Bounds on the magnetization curve of the spin-1/2 Heisenberg antiferromagnet on the diamond-decorated honeycomb lattice, J = (1, 1)

Spins 1/2 sit on the infinite honeycomb lattice with every bond replaced by a bonded pair of sites, each joined to both its ends. Its 2D cell has eight sites (A1, A2, B1 to B6), and B3(−1,0) is B3 shifted by (−1,0) cells. Each cell's 15 bonds form two symmetry classes:
class 1, J₁ = 1: A1–B1, A1–B2, A1–B3(−1,0), A1–B4(−1,0), A1–B5, A1–B6, A2–B1, A2–B2, A2–B3, A2–B4, A2–B5(0,1), A2–B6(0,1) (making a connected net)
class 2, J₂ = 1: B1–B2, B3–B4, B5–B6 (making dimers)
H = Σ J Sᵢ·Sⱼ − h Σ Sᶻᵢ counts each bond once, with ħ = 1. Bound the ground-state energy per site e at every h ≥ 0, and the field h* at which all spins become polarized.

Decimal bounds and ranges are rounded outwards (lower ends down, upper ends up). Gaps and the trial energy's size come from the rounded bounds.

Let c₁, c₂ be the mean of ⟨S·S⟩ over each class, and m that of ⟨Sᶻ⟩, which by site letter is m = (1/4)m(A) + (3/4)m(B). Then e = (3/2)c₁ + (3/8)c₂ − hm. A piece with total spin T has Tᶻ ≤ T, so any rising line under its levels, plotted against T, is an operator inequality in Tᶻ. Averaged over the piece's symmetry copies, it holds for these means in any state. S₁, S₂, … are a piece's spins as listed, and a sum of spins shares its letter with its quantum number.

The bond A1–B1 has levels −3/4, 1/4 at T = 0, 1, so c₁ ≥ max[−3/4, m(A) + m(B) − 3/4].
The bond B1–B2 likewise gives c₂ ≥ max[−3/4, 2m(B) − 3/4].
(a) On the triangle {A2, B1, B2}, T = S₁+S₂+S₃ gives S₁·S₂ + S₁·S₃ + S₂·S₃ = (1/2)T(T+1) − 9/8. Its lowest level for each T is −3/4, 3/4 at T = 1/2, 3/2, and Tᶻ averages to m(A) + 2m(B). So
  2c₁ + c₂ ≥ max[−3/4, (3/2)m(A) + 3m(B) − 3/2].
(b) On the six-arm star {A1, B1, B2, B5, B6, B3(−1,0), B4(−1,0)}, K = S₂+…+S₇ and T = S₁+K give S₁·K = (1/2)T(T+1) − (1/2)K(K+1) − 3/8. Its lowest level for each T is −1, −3/2, −2, 3/2 at T = 1/2, 3/2, 5/2, 7/2, and Tᶻ averages to m(A) + 6m(B). So
  6c₁ ≥ max[−2, (7/2)m(A) + 21m(B) − 43/4].

Minimizing e under these, with c₁ ≤ 1/4, c₂ ≤ 1/4, |m(A)| ≤ 1/2 and |m(B)| ≤ 1/2, gives a broken line:
h | optimal c₁, c₂ | optimal m(A), m(B) | e ≥
0 to 9/7 | −1/3, −1/12 | −1/6, 1/3 | −17/32 − (5/24)h
9/7 to 3 | −1/3, 1/6 | −1/4, 11/24 | −7/16 − (9/32)h
3 to 21/5 | −1/3, 1/4 | −1/6, 4/9 | −13/32 − (7/24)h
above 21/5 | 1/4, 1/4 | 1/2, 1/2 | 15/32 − (1/2)h
As e is concave in h, and its slope is at least −1/2, only the corners need proof, each by a positive combination of the inequalities:
  h = 0: e = (3/8)(2c₁ + c₂) + (3/4)c₁ ≥ −9/32 − 1/4 = −17/32
  h = 9/7: e = (9/56)(c₂ − 2m(B)) + (3/28)(4c₁ + 2c₂ − 3m(A) − 6m(B)) + (15/14)c₁ ≥ −27/224 − 9/28 − 5/14 = −179/224
  h = 3: e = (3/16)(4c₁ + 2c₂ − 3m(A) − 6m(B)) + (3/7)c₁ + (3/112)(12c₁ − 7m(A) − 42m(B)) ≥ −9/16 − 1/7 − 129/224 = −41/32
  h = 21/5: e = (3/20)(−c₂) + (21/80)(4c₁ + 2c₂ − 3m(A) − 6m(B)) + (3/80)(12c₁ − 7m(A) − 42m(B)) ≥ −3/80 − 63/80 − 129/160 = −261/160

Trial states give upper bounds. In the cone state the spins have azimuth 0° at A1, 0° at A2, 180° at B1, 180° at B2, 180° at B3, 180° at B4, 180° at B5, 180° at B6 in every cell, and one polar angle θ. So e ≤ −(9/32) sin²θ + (15/32) cos²θ − (1/2)h cos θ, which is least at cos θ = (1/3)h, up to 1.
State 1 has A1 and A2 down and the rest up: c₁ = −1/4, c₂ = 1/4 and m = 1/4, so e ≤ −9/32 − (1/4)h.
State 2 has all spins up: c₁ = 1/4, c₂ = 1/4 and m = 1/2, so e ≤ 15/32 − (1/2)h.

The pieces are added one at a time below. Gaps are relative to 0.281, the size of the trial energy at h = 0. The last column is what the inequalities allow once e is at most the trial energy, before that is rounded.
h | e ≥ from bonds | with (a) | with (b) | e ≤ | gap | m over its saturated value
0 | −1.407 | −0.657 | −0.532 | −0.281 (state 1) | 89% | ≤ 0.65
1 | −1.407 | −0.907 | −0.740 | −0.531 (state 1) | 74% | ≤ 0.69
2 | −1.532 | −1.157 | −1.000 | −0.781 (state 1) | 78% | 0.25 to 0.78
3 | −1.782 | −1.407 | −1.282 | −1.031 (state 2) | 89% | 0.33 to 1.00
4 | −2.032 | −1.657 | −1.573 | −1.531 (state 2) | 15% | 0.53 to 1.00

Above h = 21/5 the lower bound equals the polarized state's energy, so h* ≤ 21/5. The cone is lower than that state up to h = 3. Small tilts εu, with u = 3, 3, −1, −1, −1, −1, −1, −1 on A1, A2, B1, B2, B3, B4, B5, B6, do better. As Σ(uᵢ − uⱼ)² is 192 and 0 by class, they change a cell's energy by ε²/2 times hΣSᵢuᵢ² − ΣJSᵢSⱼ(uᵢ − uⱼ)² = 12h − 48, which is negative for h < 4. So 4.000 ≤ h* ≤ 4.200.